Density-matrix bounds for SbO⁺ as its bond stretches, (10e, 8o)

The bond length is set to r = 1.5, 1.78, 2.1, 2.6, 3 and 3.6 Å. At each point H is the Coulomb Hamiltonian of 10 electrons in the 8 natural orbitals of a ¹A₁ CASSCF/def2-SVP (core potential on Sb) solution, with 10 inner orbitals (5 a₁, 1 a₂, 2 b₁, 2 b₂) kept full. This finite model is defined by its integrals in double precision, and its lower bounds say nothing about the continuum.

Orbitals at 1.78 Å (C2v labels; main atomic weights):
1 (a₁): mainly s (σ); O 2s 83%, Sb 5s 13%
2 (a₁): σ on Sb; Sb 5s 77%, Sb 5p 8%
3 (a₁): σ; O 2p 72%, Sb 5p 24%
4 (b₁), 5 (b₂): π; O 2p 76%, Sb 5p 23%
6 (b₁), 7 (b₂): π*; Sb 5p 65%, O 2p 23%, non-valence 12%
8 (a₁): σ*; Sb 5p 50%, O 2p 18%, non-valence 19%

E(r) is H's lowest singlet eigenvalue, in millihartree (mEh) from −313.683 hartree. The correlation energy will mean its depth below the restricted Hartree–Fock solution of H that is reached from Φ, the closed-shell determinant of these orbitals with most weight in that state. How do the lower bounds hold up along this path, and do MP2 or coupled cluster fall below them?

Energy bounds are rounded outwards (lower ones down, upper ones up), and MP2, CCSD and CCSD(T) energies towards E. The bounds' gaps, and the percentages that follow, come from the printed numbers.

⟨H⟩ is linear in the one- and two-electron density matrices (the moments), so its minimum under conditions that every state obeys is a lower bound, here certified in interval arithmetic. The minimizing moments are called the optimum. With annihilators a, occupations n = a†a and their total N, ⟨B†B⟩ ≥ 0 for any linear combination B of monomials aa (D), a†a† (Q) or a†a (G). For aaa (T1) or a†aa (T2), the three-electron terms cancel in ⟨B†B + BB†⟩ ≥ 0. The moments are spin-invariant, and obey the sum rules ⟨X(N − 10)⟩ = ⟨XS_z⟩ = 0 for X = 1 or a†a.

Full CI gives the trial state Ψ (¹A₁), which is numerically exact, so the gaps below are the lower bounds' own slack.
r | natural occupations | weight of Φ | correlation energy | E ≤
1.5 Å | 2.00 2.00 1.97 1.95 1.95 0.05 0.05 0.03 | 0.94 | 131 | −39.843
1.78 Å | 2.00 1.99 1.96 1.92 1.92 0.09 0.09 0.05 | 0.90 | 168 | −169.118
2.1 Å | 2.00 1.99 1.92 1.84 1.84 0.16 0.16 0.09 | 0.81 | 220 | −131.92
2.6 Å | 2.00 1.98 1.80 1.58 1.58 0.43 0.43 0.21 | 0.54 | 247 | −45.63
3 Å | 2.00 1.98 1.85 1.26 1.26 0.74 0.74 0.17 | 0.27 | 204 | −15.77
3.6 Å | 2.00 2.00 1.97 1.03 1.03 0.97 0.97 0.03 | 0.20 | 202 | −4.744

Lower bounds, with each gap as a share of the correlation energy:
r | DQ | DQG | DQG+T1 | DQG+T1+T2
1.5 Å | −717 (517%) | −46.50 (5.1%) | −44.86 (3.8%) | −40.548 (0.54%)
1.78 Å | −1089 (548%) | −179.91 (6.4%) | −177.46 (5.0%) | −170.634 (0.90%)
2.1 Å | −1371 (563%) | −150.42 (8.4%) | −146.96 (6.8%) | −135.30 (1.5%)
2.6 Å | −1635 (643%) | −71.1 (10%) | −68.9 (9.4%) | −53.77 (3.3%)
3 Å | −1752 (851%) | −33.36 (8.6%) | −32.08 (8.0%) | −21.16 (2.6%)
3.6 Å | −1874 (925%) | −9.51 (2.4%) | −7.59 (1.4%) | −4.960 (0.11%)
mean seconds | 0.07 | 0.2 | 0.3 | 1.9

Next is the DQG optimum, uncertified. An eigenvalue is the least value of a condition's mean square over B with coefficients of norm 1 (– if above −10⁻⁵). At 3 Å another singlet is so close that the optimum may resemble a mixture of states.
r | DQG gap | largest difference from Ψ's occupations | T1 eigenvalue | T2 eigenvalue | gap closed by T1
1.5 Å | 6.657 | 0.0068 | −0.0029 | −0.0044 | 25%
1.78 Å | 10.792 | 0.015 | −0.0052 | −0.0088 | 23%
2.1 Å | 18.50 | 0.030 | −0.010 | −0.021 | 19%
2.6 Å | 25.47 | 0.025 | −0.020 | −0.042 | 8.6%
3 Å | 17.59 | 0.19 | −0.025 | −0.062 | 7.3%
3.6 Å | 4.766 | 0.11 | −0.035 | −0.058 | 40%

At 1.78 Å, Ψ has the leading weights |22222000⟩ 0.898, |22211110⟩ 0.023, |22202200⟩ 0.017 (digits are occupations of that point's natural orbitals, in order). The DQG optimum violates T1, for example on orbitals 2 [σ on Sb], 4, 5 [π] and 6, 7 [π*]. Take B₁ = a₅↑a₄↑a₂↑ and B₂ = a₇↑a₆↑a₂↑ (braces are anticommutators).
rounded mean of | Ψ | DQG
{B₁†, B₁} = n₂↑n₄↑n₅↑ + (1−n₂↑)(1−n₄↑)(1−n₅↑) = 1 − n₂↑ − n₄↑ − n₅↑ + n₂↑n₄↑ + n₂↑n₅↑ + n₄↑n₅↑ | 0.9210 | 0.9120
{B₂†, B₂} = n₂↑n₆↑n₇↑ + (1−n₂↑)(1−n₆↑)(1−n₇↑) | 0.0065 | 0.0020
{B₁†, B₂} = [n₂↑ + (1−n₂↑)]a†₄↑a†₅↑a₇↑a₆↑ = a†₄↑a†₅↑a₇↑a₆↑ | −0.0568 | −0.0585
In the last column the cross term's size exceeds the Cauchy–Schwarz limit √(0.9120×0.0020) = 0.0427. For B = B₁ + 11B₂, ⟨B†B + BB†⟩ = 0.9120 + 121×0.0020 − 22×0.0585 = −0.1330, against 0.4579 in Ψ. Alone, this 2×2 block gives E ≥ −179.81, closing 0.9% of the gap.

That optimum also violates T2, for example on orbitals 2 [σ on Sb], 4, 5 [π] and 6, 7 [π*]. Take B₁ = a†₆↓a₅↑a₂↑ and B₂ = a†₄↓a₇↑a₂↑.
rounded mean of | Ψ | DQG
{B₁†, B₁} = n₂↑n₅↑(1−n₆↓) + (1−n₂↑)(1−n₅↑)n₆↓ = n₆↓ + n₂↑n₅↑ − n₂↑n₆↓ − n₅↑n₆↓ | 0.9257 | 0.9193
{B₂†, B₂} = n₂↑(1−n₄↓)n₇↑ + (1−n₂↑)n₄↓(1−n₇↑) | 0.0129 | 0.0099
{B₁†, B₂} = −[n₂↑ + (1−n₂↑)]a†₄↓a†₅↑a₇↑a₆↓ = −a†₄↓a†₅↑a₇↑a₆↓ | 0.0897 | 0.1022
In the last column the cross term's size exceeds the Cauchy–Schwarz limit √(0.9193×0.0099) = 0.0954. For B = B₁ − 8B₂, ⟨B†B + BB†⟩ = 0.9193 + 64×0.0099 − 16×0.1022 = −0.0823, against 0.3161 in Ψ. Alone, this 2×2 block gives E ≥ −179.89, closing 0.2% of the gap.

At 2.6 Å, where the DQG gap is largest in mEh, Ψ has the leading weights |22222000⟩ 0.535, |22202200⟩ 0.084, |22220020⟩ 0.084. The DQG optimum violates T2, for example on orbitals 3 [σ], 6, 7 [π*] and 8 [σ*]. Take B₁ = a†₇↓a₈↑a₇↑, B₂ = a†₆↓a₈↑a₆↑ and B₃ = a†₃↓a₈↑a₃↑.
rounded mean of | Ψ | DQG
{B₁†, B₁} = n₇↑(1−n₇↓)n₈↑ + (1−n₇↑)n₇↓(1−n₈↑) = n₇↓ − n₇↑n₇↓ + n₇↑n₈↑ − n₇↓n₈↑ | 0.074 | 0.066
{B₂†, B₂} = n₆↑(1−n₆↓)n₈↑ + (1−n₆↑)n₆↓(1−n₈↑) | 0.074 | 0.066
{B₃†, B₃} = n₃↑(1−n₃↓)n₈↑ + (1−n₃↑)n₃↓(1−n₈↑) | 0.022 | 0.015
{B₁†, B₂} = [n₈↑ + (1−n₈↑)]a†₆↓a†₇↑a₇↓a₆↑ = a†₆↓a†₇↑a₇↓a₆↑ | −0.036 | −0.057
{B₁†, B₃} = [n₈↑ + (1−n₈↑)]a†₃↓a†₇↑a₇↓a₃↑ = a†₃↓a†₇↑a₇↓a₃↑ | −0.001 | 0.015
{B₂†, B₃} = [n₈↑ + (1−n₈↑)]a†₃↓a†₆↑a₆↓a₃↑ = a†₃↓a†₆↑a₆↓a₃↑ | −0.001 | 0.015
For B = B₁ + B₂ − B₃, the last column gives ⟨B†B + BB†⟩ = 0.066 + 0.066 + 0.015 − 2×0.057 − 2×0.015 − 2×0.015 = −0.027, against 0.102 in Ψ. Alone, this 3×3 block gives E ≥ −70.9, closing 0.8% of the gap.

That optimum also violates T1, for example on orbitals 3 [σ], 4 [π], 6 [π*] and 8 [σ*]. Take B₁ = a₈↓a₈↑a₄↑ and B₂ = a₈↑a₆↓a₃↑.
rounded mean of | Ψ | DQG
{B₁†, B₁} = n₄↑n₈↑n₈↓ + (1−n₄↑)(1−n₈↑)(1−n₈↓) = 1 − n₄↑ − n₈↑ − n₈↓ + n₄↑n₈↑ + n₄↑n₈↓ + n₈↑n₈↓ | 0.167 | 0.239
{B₂†, B₂} = n₃↑n₆↓n₈↑ + (1−n₃↑)(1−n₆↓)(1−n₈↑) | 0.018 | 0.008
{B₁†, B₂} = −[n₈↑ + (1−n₈↑)]a†₄↑a†₈↓a₆↓a₃↑ = −a†₄↑a†₈↓a₆↓a₃↑ | 0.039 | 0.056
In the last column the cross term's size exceeds the Cauchy–Schwarz limit √(0.239×0.008) = 0.044. For B = B₁ − 4B₂, ⟨B†B + BB†⟩ = 0.239 + 16×0.008 − 8×0.056 = −0.081, against 0.143 in Ψ. Alone, this 2×2 block gains next to nothing.

At 3.6 Å, Ψ has the leading weights |22211110⟩ 0.245, |22222000⟩ 0.201, |22202200⟩ 0.184. The DQG optimum violates T1, for example on orbitals 4 [π] and 6, 7 [π*]. Take B₁ = a₇↓a₇↑a₄↑ and B₂ = a₆↓a₆↑a₄↑.
rounded mean of | Ψ | DQG
{B₁†, B₁} = n₄↑n₇↑n₇↓ + (1−n₄↑)(1−n₇↑)(1−n₇↓) = 1 − n₄↑ − n₇↑ − n₇↓ + n₄↑n₇↑ + n₄↑n₇↓ + n₇↑n₇↓ | 0.374 | 0.339
{B₂†, B₂} = n₄↑n₆↑n₆↓ + (1−n₄↑)(1−n₆↑)(1−n₆↓) | 0.000 | −0.002
{B₁†, B₂} = [n₄↑ + (1−n₄↑)]a†₇↑a†₇↓a₆↓a₆↑ = a†₇↑a†₇↓a₆↓a₆↑ | 0.000 | −0.094
The last column's −0.002 for B₂ is already impossible, and the cross term makes it worse. For B = B₁ + 3B₂, ⟨B†B + BB†⟩ = 0.339 − 9×0.002 − 6×0.094 = −0.243, against 0.374 in Ψ. Alone, this 2×2 block gains next to nothing.

MP2, CCSD (iterated from the CISD amplitudes) and CCSD(T) are floating-point values for the same H, on the restricted Hartree–Fock solution that Φ relaxes to. A value below a lower bound is marked with the first rung that shows it. A – means that the method was not run, the reference being too poor, or did not converge. Unmarked values lie above E.
r | HOMO–LUMO gap (hartree) | MP2 | CCSD | CCSD(T)
1.5 Å | 0.84 | −46.9 < DQG | −37.0 | −38.64
1.78 Å | 0.64 | −192.2 < DQG | −161.7 | −166.7
2.1 Å | 0.44 | −177.2 < DQG | −109.8 | −128.4
2.6 Å | 0.27 | 155.7 | −11.0 | −190.1 < DQG
3 Å | 0.26 | 162.8 | – | –
3.6 Å | 0.26 | 171.6 | – | –
MP2 is below this H's exact energy at 1.5 Å, 1.78 Å and 2.1 Å, at 2.1 Å by at least −135.30 − (−177.2) = 41.9 mEh (19% of the correlation energy). CCSD(T) is below this H's exact energy at 2.6 Å, by at least −53.77 − (−190.1) = 136.33 mEh (55% of the correlation energy).

One point's lower bound and another's upper bound enclose E(3.6 Å) − E(1.78 Å), which the trial energies put at 164.374.
conditions | at least | at most | width over that
DQG | −9.51 − (−169.118) = 159.608 | −4.744 − (−179.91) = 175.166 | 9.5%
DQG+T1 | −7.59 − (−169.118) = 161.528 | −4.744 − (−177.46) = 172.716 | 6.8%
DQG+T1+T2 | −4.960 − (−169.118) = 164.158 | −4.744 − (−170.634) = 165.89 | 1.1%
DQG proves that 1.78 Å is the lowest of these points in this orbital space, whereas DQ cannot rule out 1.5 Å, 2.1 Å, 2.6 Å, 3 Å or 3.6 Å.